Temple–Kato bounds from the top down for a quadratic-plus-sextic potential in four dimensions

(a) A particle in four dimensions has H = −∇² + V with V = r⁶/20 + r²/4 (ħ²/2m = 1). E₀ < E₁ < … are its levels with angular momentum ℓ = 2. Starting from a crude lower bound on E₂, enclose E₁ and then E₀.
(b) As in (a), with V = r⁶/10 + r²/4.
(c) As in (a), with V = r⁶/2 + r²/4.

Bounds are rounded outwards (lower ones down, upper ones up), and energy variances are rounded up. Gaps and percentages come from the rounded numbers as printed.

(a) Writing ψ = r²Yf(r), with Y a spherical harmonic, makes f a radial function in 8 dimensions, with ∇²f = f″ + 7f′/r and weight r⁷.

The harmonic potential V₀ = 4r² has levels eₙ = 2(4n + 8). Since
  V − V₀ + 25/2 = r⁶/20 − 15r²/4 + 25/2 = (r² − 5)²(r²/20 + 1/2) ≥ 0
min–max gives E₂ ≥ 32 − 25/2 = 39/2.

Write η for a state's mean energy and σ² for its variance. For χ = (r² − 8/3)φ with φ = e^(−r²), (H − 16)χ = (r⁸/20 − 2r⁶/15 − 15r⁴/4 + 18r² − 16)φ. Averaging over the normalized φ², ⟨rⁿ⁺²⟩/⟨rⁿ⟩ = (n + 8)/4, so ⟨r²⟩ = 2, ⟨r⁴⟩ = 5, ⟨r⁶⟩ = 15, ⟨r⁸⟩ = 105/2, ⟨r¹⁰⟩ = 210, ⟨r¹²⟩ = 945, ⟨r¹⁴⟩ = 4725 and ⟨r¹⁶⟩ = 51975/2. Then
  ‖χ‖² = ⟨r⁴ − 16r²/3 + 64/9⟩ = 5 − 32/3 + 64/9 = 13/9
  (χ, (H − 16)χ) = ⟨r¹⁰/20 − 4r⁸/15 − 611r⁶/180 + 28r⁴ − 64r² + 128/3⟩ = 21/2 − 14 − 611/12 + 140 − 128 + 128/3 = 1/4
  ‖(H − 16)χ‖² = ⟨r¹⁶/400 − r¹⁴/75 − 643r¹²/1800 + 14r¹⁰/5 + 613r⁸/80 − 1961r⁶/15 + 444r⁴ − 576r² + 256⟩ = 2079/32 − 63 − 13503/40 + 588 + 12873/32 − 1961 + 2220 − 1152 + 256 = 707/40
so η₁ = 16 + (1/4)/(13/9) = 841/52 and σ₁² = (707/40)/(13/9) − (9/52)² < 12.3. As (H − E₁)(H − 39/2) ≥ 0, E₁ ≥ 841/52 − 12.3/(39/2 − 841/52) > 12.475.

Now E₁ ≥ 37/3 serves in Temple's inequality for the lowest level. For f = (1 + r²/2)φ with φ = e^(−r²), (H − 8)f = (r⁸/40 + r⁶/20 − 15r⁴/8 + 17r²/4)φ. With the same moments,
  ‖f‖² = ⟨r⁴/4 + r² + 1⟩ = 5/4 + 2 + 1 = 17/4
  (f, (H − 8)f) = ⟨r¹⁰/80 + r⁸/20 − 71r⁶/80 + r⁴/4 + 17r²/4⟩ = 21/8 + 21/8 − 213/16 + 5/4 + 17/2 = 27/16
  ‖(H − 8)f‖² = ⟨r¹⁶/1600 + r¹⁴/400 − 73r¹²/800 + r¹⁰/40 + 1261r⁸/320 − 255r⁶/16 + 289r⁴/16⟩ = 2079/128 + 189/16 − 13797/160 + 21/4 + 26481/128 − 3825/16 + 1445/16 = 833/160
so η = 8 + (27/16)/(17/4) = 571/68 and σ² = (833/160)/(17/4) − (27/68)² < 1.07. Thus E₀ ≥ 571/68 − 1.07/(37/3 − 571/68) > 8.125.

Since E₀ ≤ 571/68, also (H − 571/68)(H − E₁) ≥ 0, and χ gives Kato's E₁ ≤ 841/52 + 12.3/(841/52 − 571/68) < 17.755.

So 8.125 ≤ E₀ ≤ 8.398, a gap of 3.3% of the height above the bottom of the well. Numerically (uncertified) E₀ ≈ 8.2952. On the same scale the lower bound misses it by 2.1%, and the upper by 1.2%. The interval 12.475 ≤ E₁ ≤ 17.755, around the numerical 15.7578, is 71% of the numerical spacing.

(b) The harmonic potential V₀ = 4r² has levels eₙ = 2(4n + 8). Since
  V − V₀ + 71/8 = r⁶/10 − 15r²/4 + 71/8 = (r² − 7/2)²(r²/10 + 53/80) + (3/80)(r² − 9/2)² ≥ 0
min–max gives E₂ ≥ 32 − 71/8 = 185/8.

For χ = (r² − 7/3)φ with φ = e^(−r²), (H − 19)χ = (r⁸/10 − 7r⁶/30 − 15r⁴/4 + 55r²/4 − 9)φ. Averaging over the normalized φ², ⟨rⁿ⁺²⟩/⟨rⁿ⟩ = (n + 8)/4, so ⟨r²⟩ = 2, ⟨r⁴⟩ = 5, ⟨r⁶⟩ = 15, ⟨r⁸⟩ = 105/2, ⟨r¹⁰⟩ = 210, ⟨r¹²⟩ = 945, ⟨r¹⁴⟩ = 4725 and ⟨r¹⁶⟩ = 51975/2. Then
  ‖χ‖² = ⟨r⁴ − 14r²/3 + 49/9⟩ = 5 − 28/3 + 49/9 = 10/9
  (χ, (H − 19)χ) = ⟨r¹⁰/10 − 7r⁸/15 − 577r⁶/180 + 45r⁴/2 − 493r²/12 + 21⟩ = 21 − 49/2 − 577/12 + 225/2 − 493/6 + 21 = −1/4
  ‖(H − 19)χ‖² = ⟨r¹⁶/100 − 7r¹⁴/150 − 313r¹²/450 + 9r¹⁰/2 + 1403r⁸/240 − 3957r⁶/40 + 4105r⁴/16 − 495r²/2 + 81⟩ = 2079/8 − 441/2 − 6573/10 + 945 + 9821/32 − 11871/8 + 20525/16 − 495 + 81 = 3027/160
so η₁ = 19 + (−1/4)/(10/9) = 751/40 and σ₁² = (3027/160)/(10/9) − (9/40)² = 13581/800. As (H − E₁)(H − 185/8) ≥ 0, E₁ ≥ 751/40 − (13581/800)/(185/8 − 751/40) = 4313/290 > 14.87.

Now E₁ ≥ 44/3 serves in Temple's inequality for the lowest level. For f = φ = e^(−r²), (H − 16)f = (r⁶/10 − 15r²/4)φ. With the same moments,
  (f, (H − 16)f) = ⟨r⁶/10 − 15r²/4⟩ = 3/2 − 15/2 = −6
  ‖(H − 16)f‖² = ⟨r¹²/100 − 3r⁸/4 + 225r⁴/16⟩ = 189/20 − 315/8 + 1125/16 = 3231/80
so η = 16 − 6 = 10 and σ² = 3231/80 − 6² = 351/80. Thus E₀ ≥ 10 − (351/80)/(44/3 − 10) = 10147/1120 > 9.05.

Since E₀ ≤ 10, also (H − 10)(H − E₁) ≥ 0, and χ gives Kato's E₁ ≤ 751/40 + (13581/800)/(751/40 − 10) = 10769/520 < 20.71.

So 9.05 ≤ E₀ ≤ 10.00, a gap of 9.9% of the height above the bottom of the well. Numerically (uncertified) E₀ ≈ 9.622. On the same scale the lower bound misses it by 5.9%, and the upper by 3.9%. The interval 14.87 ≤ E₁ ≤ 20.71, around the numerical 18.466, is 66% of the numerical spacing.

(c) The harmonic potential V₀ = 9r² has levels eₙ = 3(4n + 8). Since
  V − V₀ + 113/8 = r⁶/2 − 35r²/4 + 113/8 = (1/2)r²(r² − 5/2)² + (5/2)(r² − 19/8)² + 3/128 ≥ 0
min–max gives E₂ ≥ 48 − 113/8 = 271/8.

For χ = (r² − 3/2)φ with φ = e^(−3r²/2), (H − 28)χ = (r⁸/2 − 3r⁶/4 − 35r⁴/4 + 169r²/8 − 10)φ. Averaging over the normalized φ², ⟨rⁿ⁺²⟩/⟨rⁿ⟩ = (n + 8)/6, so ⟨r²⟩ = 4/3, ⟨r⁴⟩ = 20/9, ⟨r⁶⟩ = 40/9, ⟨r⁸⟩ = 280/27, ⟨r¹⁰⟩ = 2240/81, ⟨r¹²⟩ = 2240/27, ⟨r¹⁴⟩ = 22400/81 and ⟨r¹⁶⟩ = 246400/243. Then
  ‖χ‖² = ⟨r⁴ − 3r² + 9/4⟩ = 20/9 − 4 + 9/4 = 17/36
  (χ, (H − 28)χ) = ⟨r¹⁰/2 − 3r⁸/2 − 61r⁶/8 + 137r⁴/4 − 667r²/16 + 15⟩ = 1120/81 − 140/9 − 305/9 + 685/9 − 667/12 + 15 = −29/324
  ‖(H − 28)χ‖² = ⟨r¹⁶/4 − 3r¹⁴/4 − 131r¹²/16 + 137r¹⁰/4 + 279r⁸/8 − 5675r⁶/16 + 39761r⁴/64 − 845r²/2 + 100⟩ = 61600/243 − 5600/27 − 18340/27 + 76720/81 + 1085/3 − 28375/18 + 198805/144 − 1690/3 + 100 = 64255/3888
so η₁ = 28 + (−29/324)/(17/36) = 4255/153 and σ₁² = (64255/3888)/(17/36) − (29/153)² < 35. As (H − E₁)(H − 271/8) ≥ 0, E₁ ≥ 4255/153 − 35/(271/8 − 4255/153) > 22.03.

Now E₁ ≥ 22 serves in Temple's inequality for the lowest level. For f = φ = e^(−3r²/2), (H − 24)f = (r⁶/2 − 35r²/4)φ. With the same moments,
  (f, (H − 24)f) = ⟨r⁶/2 − 35r²/4⟩ = 20/9 − 35/3 = −85/9
  ‖(H − 24)f‖² = ⟨r¹²/4 − 35r⁸/4 + 1225r⁴/16⟩ = 560/27 − 2450/27 + 6125/36 = 3605/36
so η = 24 − 85/9 = 131/9 and σ² = 3605/36 − (85/9)² = 3545/324. Thus E₀ ≥ 131/9 − (3545/324)/(22 − 131/9) = 3507/268 > 13.08.

Since E₀ ≤ 131/9, also (H − 131/9)(H − E₁) ≥ 0, and χ gives Kato's E₁ ≤ 4255/153 + 35/(4255/153 − 131/9) < 30.46.

So 13.08 ≤ E₀ ≤ 14.56, a gap of 11% of the height above the bottom of the well. Numerically (uncertified) E₀ ≈ 13.898. On the same scale the lower bound misses it by 5.9%, and the upper by 4.8%. The interval 22.03 ≤ E₁ ≤ 30.46, around the numerical 27.066, is 64% of the numerical spacing.